Weighted clusters for the spin-1 bilinear-biquadratic model on the Union Jack lattice, J = (1, 0.8), b = 1.5

Spins 1 sit on the infinite Union Jack lattice (the dual of the tiling 4.8²). Its 2D cell has two sites (A, B), and A(1,0) is A shifted by (1,0) cells. Each cell's six bonds form two symmetry classes:
class 1, J₁ = 1: A–A(1,0), A–A(0,1) (making a connected net)
class 2, J₂ = 0.8: A–B, A–B(1,0), A–B(0,−1), A–B(1,−1) (making a connected net)
H = Σ J [Sᵢ·Sⱼ + b (Sᵢ·Sⱼ)²] counts each bond once, with b = 1.5 and ħ = 1. Bound the ground-state energy per site, e.

Bounds are rounded outwards (lower ones down, upper ones up). Gaps and percentages come from the printed numbers.

Let c₁, c₂ be the means of ⟨S·S⟩ over each class and q₁, q₂ those of ⟨(S·S)²⟩ over each class. Then e = c₁ + 1.6 c₂ + 1.5 q₁ + 2.4 q₂. One bond has S·S = −2, −1, 1 at total spin 0, 1, 2, with levels 4, 0.5, 2.5 in class 1; 3.2, 0.4, 2 in class 2. Term by term, e ≥ 0.5 + 2 × 0.4 = 1.3000.

Any state bounds e from above. These repeat a unit along the given cell vectors, perhaps with commuting or disjoint gates on top, so that interval arithmetic can evaluate them on the infinite lattice.
optimized unit | repeated by | e ≤
four unentangled spins | (1,1) (1,−1) | 3.9 + 10⁻⁶
two 10-site clusters | (3,−1) (1,3) | 3.6757
two 10-site clusters joined by five 3-site gates | (3,−1) (1,3) | 3.6107

For Anderson's cluster bound, spread one cell's total couplings, 2 for c₁, 3.2 for c₂, 3 for q₁ and 4.8 for q₂, over the matching terms in a cluster, to make an operator W. Averaged over its symmetry copies, ⟨W⟩ = 2e in the ground state, so e ≥ λ/2 for its lowest eigenvalue λ. The weights can be tuned, and other terms added with weights that cancel over equivalent places, since neither changes that average. These are six of 40 clusters tried with tuned weights, each the best trade-off of bound and simplicity in its size range, except V, picked as a weaker contrast:
I, B with three of its four neighbours: B, A(−1,1), A(−1,0), A(0,1)
II, B with its four neighbours: B, A, A(−1,0), A(0,1), A(−1,1)
III, a class-2 bond with five of its eight neighbours: A, B, B(1,−1), A(−1,0), A(0,1), B(1,0), B(0,−1)
IV, A with seven of its eight neighbours: A, A(−1,0), B, B(0,−1), A(0,1), A(0,−1), B(1,0), B(1,−1)
V, a class-1 square with four of its 17 neighbours: A, A(1,0), A(1,1), A(0,1), B(0,1), B(0,−1), B(2,1), B(2,−1)
VI, A with its eight neighbours: A, B, B(1,0), B(0,−1), B(1,−1), A(1,0), A(−1,0), A(0,1), A(0,−1)

The table has certified lower bounds on e, with the number of free weights in brackets. The gap is from a row's best bound to the best trial state's energy, relative to 1.5893, that state's depth below the infinite-temperature energy 5.2.
cluster | sites | bonds by class | equal weights | tuned weights | added pair terms | added four-site terms | gap | seconds
I | 4 | 2+3 | 2.4305 | 2.7106 (2) | none free | none free | 57% | <0.1
II | 5 | 4+4 | 2.7274 | none free | none free | none free | 56% | <0.1
III | 7 | 2+8 | 2.9343 | 3.0500 (8) | 3.0742 (14) | 3.0753 (33) | 34% | 1
IV | 8 | 3+10 | 3.0509 | 3.1896 (10) | 3.1902 (18) | 3.1923 (72) | 26% | 42
V | 8 | 4+4 | 2.2335 | none free | none free | none free | 87% | 0.1
VI | 9 | 4+12 | 3.1751 | 3.2853 (2) | none free | not run | 20% | 1
On VI, tuned weights close 25% of the gap from 3.1751 and added pair terms none. The 7 sites of III beat the 8 of V by 0.8418.

Number the sites of VI from 1 to 9. Each row's terms share its weight evenly.
for | terms | equal weight | mean in a ground state of that W | tuned weight
c₁ | 1–6, 1–7, 1–8, 1–9 | 2 | −0.280 | 2
c₂ | 1–2, 1–3, 1–4, 1–5 | 16/15 | −0.257 | 3.06
c₂ | 2–7, 2–8, 3–6, 3–8, 4–7, 4–9, 5–6, 5–9 | 32/15 | −0.491 | 0.14
q₁ | 1–6, 1–7, 1–8, 1–9 | 3 | 1.021 | 3
q₂ | 1–2, 1–3, 1–4, 1–5 | 1.6 | 1.027 | 4.01
q₂ | 2–7, 2–8, 3–6, 3–8, 4–7, 4–9, 5–6, 5–9 | 3.2 | 1.102 | 0.79
Equal weights let c₂ be −0.491 on 2–7 but −0.257 on the equivalent 1–2. Tuning gives these two terms the weights 0.018 and 0.77, and both means become −0.283 in a mixture of the tuned W's lowest states. For total Sᶻ = 0, 1, 2, 3, 4, W's lowest levels are 6.5707, 6.5707, 6.5850, 6.7147, 6.7147, and no other sector goes below the least of them. With these rounded weights, interval Cholesky factorization proves W ≥ 6.5706, so e ≥ 3.2853.

So 3.2853 ≤ e ≤ 3.6107, which is 0.2893 to 0.6147 below the unentangled state's 3.9. Diagonalizing 12 sites with periods (2,−2) (1,2) gives an uncertified 3.7132, which the upper bound rules out for the infinite lattice.
uncertified mean | optimum of cluster VI | best trial state | difference × coefficient in e
c₁ | −0.2574 | −0.1637 | 0.0937
c₂ | −0.2827 | −0.2212 | 0.0984
q₁ | 1.0218 | 1.0530 | 0.0468
q₂ | 1.0259 | 1.0620 | 0.0866
The last column adds up to 0.3255, which differs from cluster VI's gap of 0.3254 owing to rounding.

Retuning cluster IV, without added terms, at other values of b gives these bounds, beside its uncertified means:
b | e ≥ | c₁ | c₂ | q₁ | q₂
0 | −1.7369 | −0.83 | −0.57 | 1.78 | 1.54
0.5 | 0.1784 | −0.64 | −0.60 | 1.35 | 1.37
1 | 1.8519 | −0.45 | −0.49 | 1.20 | 1.18
2 | 4.5035 | −0.33 | −0.25 | 1.00 | 1.01
2.5 | 5.8122 | −0.33 | −0.25 | 1.00 | 1.01
3.5 | 8.4250 | −0.33 | −0.24 | 1.00 | 1.01
Used as a trial state at another b, the original ground state has energy e + (q₁ + 1.6 q₂)(b − 1.5), which can't be below that row's bound. Since e ≤ 3.6107, b = 0.5 gives q₁ + 1.6 q₂ ≤ (0.1784 − 3.6107)/(−1) ≤ 3.433.